The two lowest ²D levels of Si¹¹⁺, by Lehmann's method

Si¹¹⁺ has three electrons around a clamped point nucleus of charge Z = 14. In the continuum, H = Σᵢ(pᵢ²/2 − 14/rᵢ) + Σᵢ<ⱼ 1/rᵢⱼ hartree. The sector ²D has spin 1/2, L = 2 and even parity, with multiplets at E₁ ≤ E₂ ≤ …. Enclose E₁ and E₂.

Bounds and ranges are rounded outwards (lower ends down, upper ends up), with c and η rounded up. Gaps and the last table's ranges come from the printed numbers.

For a large nuclear charge Z, first-order perturbation theory gives:
order as Z → ∞ | configuration | energy | at Z = 14
1 | 1s²3d | −(19/18)Z² + 0.8468Z | −195.03
2 | 1s²4d | −(33/32)Z² + 0.7498Z | −191.63
3 | 1s²5d | −(51/50)Z² + 0.7049Z | −190.05

Lehmann's method needs a proved count of the ²D levels below some ρ. Bazley's inequality 1/r₁₂ ≥ P(P r₁₂ P)⁻¹P gives solvable Hamiltonians below H, where P projects on pairs from a set of hydrogenic and compact Slater-type orbitals. All omitted orbitals of each l are lowered to the first of them (marked ≥) and feel no repulsion, so the lowest state that uses one is infinitely degenerate, and caps every bound.
orbitals | states | cap (core + omitted orbitals) | E₁ ≥ | E₂ ≥ | E₃ ≥
no repulsion | – | – | −206.889 | −202.125 | −199.92
1s, 3d–5d | 58 | ¹S + ≥6d at −192.323 | −197.744 | −194.220 | −192.585
1s, 3d–5d + 2 compact | 87 | ¹S + ≥6d at −190.778 | −196.200 | −192.674 | −191.040
1s, 3d–6d + 5 compact | 402 | ¹S + ≥7d at −189.709 | −195.836 | −192.309 | −190.669
1s, 3d–6d + 25 compact | 8694 | ¹S + ≥7d at −189.517 | −195.565 | −192.067 | −190.452
1s, 3d–9d + 25 compact | 12898 | ¹S + ≥10d at −188.497 | −195.558 | −192.053 | −190.430

From above, 450 Gaussians exp(−Σ aᵢⱼ rᵢ·rⱼ) times (uₓ + iu_y)(vₓ + iv_y), with u and v linear in the rᵢ, projected on ²D, give E₁ ≤ −195.411196 and E₂ ≤ −191.90922. E₁ and E₂ are at least 3.3 apart; E₂ and E₃ are at least 1.4 apart. So exactly two levels lie below ρ = −190.430.

If (H − x)(H − ρ)/(H + c) is negative on a j-dimensional trial space, with H + c > 0, at least j levels lie between x and ρ. For normalized Ritz vectors ψᵢ with values Uᵢ, the inverse is needed only on Rᵢ = (H − Uᵢ)ψᵢ, and only from above (Goerisch). Split H into kinetic and potential energy, T + V. In this sector H ≥ −195.558, so a dilation gives 0.86T + V ≥ −195.558/0.86. Hence H + c ≥ 0.14(T + 40) for c = 233 ≥ 0.14 × 40 + 195.558/0.86. Heat kernels then give a matrix η ≥ ⟨Rᵢ,(T + 40)⁻¹Rⱼ⟩. As (ρ + c)/0.14 ≤ 305, level i loses about 305ηᵢᵢ/(ρ − Uᵢ) while that is well below the spacings. Otherwise a higher vector's loss can drag down the levels beneath it. The proved bounds solve the whole 2×2 problem, in ball arithmetic.
10 Gaussians (0.6 s):
  U₁ = −194.701, ‖R₁‖² = 9730, η₁₁ = 0.418, proved E₁ ≥ −225.8
  U₂ = −191.248, ‖R₂‖² = 10500, η₂₂ = 0.537, proved E₂ ≥ −211.5
30 Gaussians (1.7 s):
  U₁ = −195.372, ‖R₁‖² = 3580, η₁₁ = 0.0352, proved E₁ ≥ −199.81
  U₂ = −191.853, ‖R₂‖² = 3980, η₂₂ = 0.0454, proved E₂ ≥ −197.30
80 Gaussians (4.6 s):
  U₁ = −195.4099, ‖R₁‖² = 980, loss ≈ 305 × 0.00145/4.98 = 0.089, proved E₁ ≥ −195.4987
  U₂ = −191.907, ‖R₂‖² = 1100, loss ≈ 305 × 0.00196/1.48 = 0.40, proved E₂ ≥ −192.306
200 Gaussians (22 s):
  U₁ = −195.41117, ‖R₁‖² = 206, loss ≈ 305 × 4.53×10⁻⁵/4.98 = 0.0028, proved E₁ ≥ −195.41394
  U₂ = −191.9091, ‖R₂‖² = 202, loss ≈ 305 × 5.72×10⁻⁵/1.48 = 0.012, proved E₂ ≥ −191.9210
450 Gaussians (78 s):
  U₁ = −195.411196, ‖R₁‖² = 42.7, loss ≈ 305 × 1.62×10⁻⁵/4.98 = 9.9×10⁻⁴, proved E₁ ≥ −195.412185
  U₂ = −191.90922, ‖R₂‖² = 53.7, loss ≈ 305 × 2.25×10⁻⁵/1.48 = 0.0046, proved E₂ ≥ −191.91384

Lower bounds with 450 Gaussians, and gaps relative to binding energies of about 8.00 and 4.50:
method | E₁ | E₂
comparison Hamiltonian | −195.558 (1.8%) | −192.053 (3.2%)
Lehmann without the weight 1/(H + c) | −228.2 (410%) | −204.0 (269%)
one vector, ρ = the next comparison level | −195.41261 (0.018%) | −191.91384 (0.10%)
one vector, ρ = the bound just proved for the level above | −195.41256 (0.017%) | −191.91384 (0.10%)
both vectors together | −195.412185 (0.012%) | −191.91384 (0.10%)
For E₁, moving ρ from −192.053 to −190.430 by including the higher vector narrows the gap by a factor of 1.4.

The ²D continuum starts at the lowest ¹S level of Si¹²⁺, which a separate calculation puts in [−187.40707, −187.40704]. The best enclosures follow, with each binding energy also written as 72/ν². The last two columns are the trial states', and uncertified.
i | Eᵢ | Eᵢ − E₁ | binding | ν | ⟨Σrᵢ⟩ | repulsion
1 | [−195.412185, −195.411196] | 0 | [8.0041, 8.0052] | [2.99902, 2.99924] | 1.09 | 11.10
2 | [−191.91384, −191.90922] | [3.4973, 3.5030] | [4.5021, 4.5068] | [3.9969, 3.9991] | 1.97 | 9.935